A two-dimensional electron and a repulsive charge in a magnetic field, with a flux line: moment bounds

In effective atomic units H = ½(p + A)² + 1/r in the continuum plane, with A_φ = 5r + 0.25/r and no spin. Enclose E, the lowest level that goes as e^(imφ) with m = −2 and vanishes at the origin.

Bounds are rounded outwards (lower ones down, upper ones up). Gaps and percentages come from the printed numbers.

The radial potential is (49/32)/r² + 1/r − 8.75 + 12.5r². Without the charge, the lowest radial function is g = r^(7/4) exp(−2.5r²), at 5. Write E = 5 − b. Then b < 0, and g as a trial gives b ≥ −1.58 > −5.

The true radial function ψ is positive, so μⱼ = ∫rʲgψ dr are moments of a positive measure. Testing the equation against rʲg gives (b + 5j)μⱼ₊₁ = −μⱼ + ½j(j + 7/2)μⱼ₋₁. From μ₀ = 1,
  μ₁ = −1/b
  μ₂ = (−μ₁ + (9/4)μ₀)/(b + 5) = (4 + 9b)/[4b(5 + b)]
  μ₃ = (−μ₂ + (11/2)μ₁)/(b + 10) = (−114 − 31b)/[4b(5 + b)(10 + b)]
  μ₄ = (−μ₃ + (39/4)μ₂)/(b + 15) = (2016 + 3790b + 351b²)/[16b(5 + b)(10 + b)(15 + b)]
  μ₅ = (−μ₄ + 15μ₃)/(b + 20) = (−104616 − 38530b − 2211b²)/[16b(5 + b)(10 + b)(15 + b)(20 + b)]
  μ₆ = (−μ₅ + (85/4)μ₄)/(b + 25) = (3845664 + 6768480b + 927694b² + 29835b³)/[64b(5 + b)(10 + b)(15 + b)(20 + b)(25 + b)]

So every Hankel determinant of the moments is positive. Each is cleared of positive factors here, and solved within the interval left so far.
  μ₀μ₂ − μ₁²: −20 + 9b² > 0, so b ≤ −1.4907.
  μ₁μ₃ − μ₂²: 2120 + 340b − 758b² − 81b³ > 0, which gains nothing at this precision.
  3×3, from μ₀ to μ₄: −312000 + 532000b + 550400b² − 143400b³ − 162840b⁴ − 26698b⁵ − 1215b⁶ > 0, so b ≤ −1.5462.
  3×3, from μ₁ to μ₅: 4025808000 + 2629680000b − 857418400b² − 906362000b³ − 271370520b⁴ − 37020468b⁵ − 2315096b⁶ − 53217b⁷ > 0, so b ≥ −1.5495.

To illustrate, take b a little off the final result. At b = −1.56, μ₁ to μ₅ are 0.641026, 0.467725, 0.362312, 0.312352 and 0.277784, and the matrix from μ₁ has pivots 0.641, 0.0210 and −0.036. At b = −1.53, μ₁ to μ₄ are 0.653595, 0.460059, 0.370096 and 0.305529, and the matrix from μ₀ has pivots 1.00, 0.0329 and −0.053. So both are excluded.

Exact root isolation continues this, with abs(b) taken at the last upper bound:
last moment | degree in b | b ≥ | b ≤ | gap/abs(b) | seconds
μ₂ | 2 | −1.580 | −1.490 | 0.058 | <0.001
μ₃ | 3 | −1.580 | −1.490 | 0.058 | <0.001
μ₄ | 6 | −1.580 | −1.546 | 0.022 | 0.002
μ₅ | 7 | −1.5495 | −1.5462 | 0.0021 | 0.003
μ₆ | 12 | −1.5495 | −1.5481 | 9.0e-4 | 0.006
μ₇ | 14 | −1.54826 | −1.54811 | 9.7e-5 | 0.007
μ₈ | 20 | −1.548259 | −1.548199 | 3.9e-5 | 0.01
μ₉ | 22 | −1.5482077 | −1.5481997 | 5.2e-6 | 0.02
μ₁₀ | 30 | −1.5482077 | −1.5482045 | 2.1e-6 | 0.04
μ₁₁ | 33 | −1.54820505 | −1.54820458 | 3.0e-7 | 0.04
So 6.54820458 ≤ E ≤ 6.54820505. First-order theory gives b ≈ −√5·Γ(9/4)/Γ(11/4) ≈ −1.5752, which overstates the repulsion by 1.7%.